Proving the ground-state spin of a seven-site cluster with 13 bonds as a site energy varies

The seven sites have one orbital each, and the 13 bonds are 1–2–3–4–5–6, 1–5, 1–6, 1–7, 2–5, 3–6, 3–7, 4–6 and 4–7. The Hamiltonian is H = −t Σ hᵢⱼ + U Σ nᵢ↑nᵢ↓, where hᵢⱼ = Σσ (c†ᵢσ cⱼσ + h.c.) hops along a bond. Here t = 1 and U = 12, so energies are in units of t.

Let H(λ) be this Hamiltonian with the energy of site 6 lowered by λ. E(S) is the finite model's lowest energy with four electrons and total spin S. Which spin is lowest at each point of 0.5 ≤ λ ≤ 3?

Lower bounds are rounded down, intervals where the spin is proved are rounded inwards, and those that contain a crossing outwards. Percentages come from the printed intervals.

Values on a grid prove nothing in between, but each E is a minimum of functions linear in λ, and so is concave. It therefore lies above the chord through any two lower bounds, between their points, and below the straight line ⟨H(λ)⟩ of any one trial state, whose slope is that state's occupation of the shifted sites, with a minus sign. The lower bounds below come from verified Cholesky factorizations (the numbers of multiplets are 196 for S = 0 and 210 for S = 1; 0.2 s in all), and the lines from the lowest state at each point, rounded upwards.

λ | E(0) ≥ | line above E(0) | E(1) ≥ | line above E(1) | other spins ≥
0.5 | −7.2410 | −7.0038 − 0.4741λ | −7.0533 | −6.7267 − 0.653λ | −5.3596
1.46 | −7.7559 | −6.8809 − 0.5992λ | −7.7546 | −6.5875 − 0.7993λ | −6.0117
1.5 | −7.7799 | −6.8731 − 0.6044λ | −7.7867 | −6.5802 − 0.8042λ | −6.0430
2 | −8.0984 | −6.7599 − 0.6692λ | −8.2026 | −6.4884 − 0.857λ | −6.4527
3 | −8.9586 | −6.0424 − 0.972λ | −9.0975 | −6.3191 − 0.926λ | −7.3386

The lines above E(1) from λ = 2 and 3 meet at λ ≈ 2.45362, at a height of −8.5912. The nearest rival chord, under E(0), is at −8.4886 there and clears both ends too, so S = 1 on that whole interval. Between λ = 1.46 and 1.5, the chord under E(1) minus the line −6.8809 − 0.5992λ above E(0) goes from 0.001132 to −0.0070, which gives S = 0 from 1.46 up to 1.4655. Between λ = 2 and 1.5, the chord under E(0) minus the line −6.4884 − 0.857λ above E(1) goes from 0.1040 to −0.0060, which gives S = 1 from 2 down to 1.528. The points were chosen one at a time, each near the middle of a long stretch that was still open. Using every interval's chords and the lines from its two ends, they decide this much:

point added | proved | share of the range left open
0.5 and 3 | S = 0 on (0.5, 1.04); S = 1 on (2.43, 3) | 56%
2 | S = 0 on (0.5, 1.14); S = 1 on (1.64, 3) | 20%
1.5 | S = 0 on (0.5, 1.445); S = 1 on (1.476, 3) | 1.2%
1.46 | S = 0 on (0.5, 1.4655); S = 1 on (1.4672, 3) | 0.068%

The singlet and the triplet cross somewhere in 1.4655 ≤ λ ≤ 1.4672. At λ = 1.46 their lines' slopes are −0.5992 and −0.7993, so raising λ favours the triplet.